Be₂⁷⁺ at a bond length of 2, lowest δg state: finding a lower bound with a short, complete proof

An electron moves around two fixed nuclei on the z axis: A, of charge 4, at z = −1, and B, of charge 4, at z = 1. Its distances are a from A and b from B. E is the lowest level with angular momentum 2 about the z axis. In atomic units, without the constant Coulomb energy between A and B,
  H = −∇²/2 + V, with V = −4/a − 4/b.
A large variational calculation gives a computed E, which guides the searches but is not used in the proofs. The task is to prove a lower bound without a basis set, and to find an upper bound.

The configurations are |a − b| ≤ 2 ≤ a + b. Let c = (a² + b² − 4)/(2ab), the cosine of the angle between the directions to A and B. The lowest state is unique and has no nodes beyond those that its symmetry forces, so it is χ times a function of a and b that is symmetric in a and b, where χ = (x + iy)². As ∇²χ = 0, ∇²(χf) = χΔf, where Δf = ∇²f + 2∇χ·∇f/χ. Then
  |∇a|² = 1, |∇b|² = 1, ∇a·∇b = c, Δa = 6/a, Δb = 6/b.

The local energy of φ = χ exp(−S) is
  W = Hφ/φ = V + ΔS/2 − |∇S|²/2.
For any state ψ of this form, integration by parts gives ⟨ψ|H − W|ψ⟩ = ∫|∇ψ − ψ∇φ/φ|²/2 ≥ 0, so E ≥ inf W (Barta's inequality). Here S must be finite inside the region. It may have cusps, but no kink across a surface, which would add a delta function to W. To be checked by hand, the proof must be short, so allow at most 20 terms in the numerator of W minus a constant, as one fraction in a and b. Limits are for ε → 0⁺. Proved bounds are rounded outwards, the window comes from the printed bounds, and its percentage is rounded up.

A beam search adds simple terms to S one at a time, within that limit, with constants sized from the variational calculation. At each step it keeps up to three forms of S, judged by their gap to the computed E and the length of the numerator, and in all it tries about 11. The steps below retrace the winning form, and show in hindsight that all but the last fall short of the final bound. Each new term is compared with others that are picked afterwards, from those that do clearly worse, or from the best few of those that are too long for the search.

Start with S = α(a + b), for which
  W = (3α − 4)/a + (3α − 4)/b − α² − α²c.
A search over simple configurations finds one that bounds inf W from above.
  At a = 3, b = 1 (on the axis, on the side of B), W is W₁ = −2α² + 4α − 16/3.
So inf W ≤ W₁ = −10/3 − 2(α − 1)². Whatever the coefficients, that is at most −3.33.

Some candidates for a term βf, with all the coefficients optimized (computed):
  f | terms in the numerator | best β | inf W
  (a − b)² | 11 | −0.10 | −2.61
  ln(2 + ab) | 20 | 2.6 | −2.86
  (a − b)⁴ | 27 | −0.026 | −2.75
The winning form has f = (a − b)², for which Δf = 28 − 12a/b − 12b/a − 4c, so that S = α(a + b) + β(a − b)².
The optimum has α ≈ 1.04 and β ≈ −0.101, and gives inf W ≈ −2.605. To leave room to round the coefficients, aim for E ≥ −2.61.

Round the coefficients to fractions one at a time, optimizing the rest again. Repeat with larger denominators, and keep the shortest proof found. With S = 21(a + b)/20 − (a − b)²/10,
  ∂S/∂a = 21/20 − (a − b)/5
  ∂S/∂b = 21/20 + (a − b)/5
  ΔS = 63/(10a) + 63/(10b) − 14/5 + 6a/(5b) + 6b/(5a) + 2c/5
Multiply W + 2.61 by D = 800ab, which is positive, one part at a time:
  D(V + 2.61) = −3200a − 3200b + 2088ab
  DΔS/2 = −320 + 2520a + 2520b + 560a² − 1120ab + 560b²
  D|∇S|²/2 = ab(21 − 4a + 4b)² + (21 + 4a − 4b)(21 − 4a + 4b)(−4 + a² + b²) + ab(21 + 4a − 4b)²
    = −1764 + 505a² + 754ab + 505b² − 16a⁴ + 64a³b − 96a²b² + 64ab³ − 16b⁴
  N = D(W + 2.61) = 1444 − 680a − 680b + 55a² + 214ab + 55b² + 16a⁴ − 64a³b + 96a²b² − 64ab³ + 16b⁴
Using the symmetry, put a = 1 + v + w and b = 1 − v + w, with 0 ≤ v ≤ 1 and w ≥ 0. Then
  N = 408 − 712w − 104v² + 324w² + 256v⁴
    Its terms come closest to cancelling near v² = 0.2, w = 1.1, so try simple squares, including some that are small there, and choose among them by linear programming:
    = 11(7 − 6w)²/2 + 13(1 − 4v²)² + 125(1 − w)² + 1/2 + w² + 48v⁴
In the final forms, every term is a product of squares and of factors that are nonnegative in the allowed ranges, so W ≥ −2.61 everywhere, and E ≥ −2.61.

For an upper bound, try ψ = χP exp(−S), with S = α(a + b) and P a polynomial. With the parameters optimized (computed), a constant polynomial gives −2.5631.
For one more term in it, eight candidates are tried. The best, and a few of those that do clearly worse, would give:
  a⁴ + b⁴: −2.5631
  a + b: −2.5636
  (a − b)⁴: −2.5690
  (a − b)²: −2.5711
  ab: −2.5645
Keep (a − b)².

Take S = 23(a + b)/22 and P = 9 + (a − b)². By the variational principle E ≤ ⟨WP² + |∇P|²/2⟩/⟨P²⟩, where ⟨X⟩ is the mean of X with weight |χ|² exp(−2S). Here
  W = V + ΔS/2 − |∇S|²/2 = −19/(22a) − 19/(22b) − 529(1 + c)/484
  P² = 81 + 18a² − 36ab + 18b² + a⁴ − 4a³b + 6a²b² − 4ab³ + b⁴
  |∇P|²/2 = 4a² − 8ab + 4b² − 4a²c + 8abc − 4b²c
Put a = λ + μ and b = λ − μ. The volume element times |χ|² is proportional to (1 − μ²)²(λ² − 1)²(λ² − μ²), with μ from −1 to 1 and λ from 1 to ∞. Every integrand is then a polynomial times exp(−kλ), and the integrals Aₙ of λⁿ exp(−kλ) obey Aₙ = A₀ + nAₙ₋₁/k.
With the exact means, ⟨P²⟩ ≈ 91.4225 and ⟨WP² + |∇P|²/2⟩ ≈ −235.044, which proves E ≤ −2.5709.

Together, −2.61 ≤ E ≤ −2.5709, a window of 0.0391. The continuum for this symmetry starts at 0, so the state is bound, and the window is at most 1.6% of its binding energy.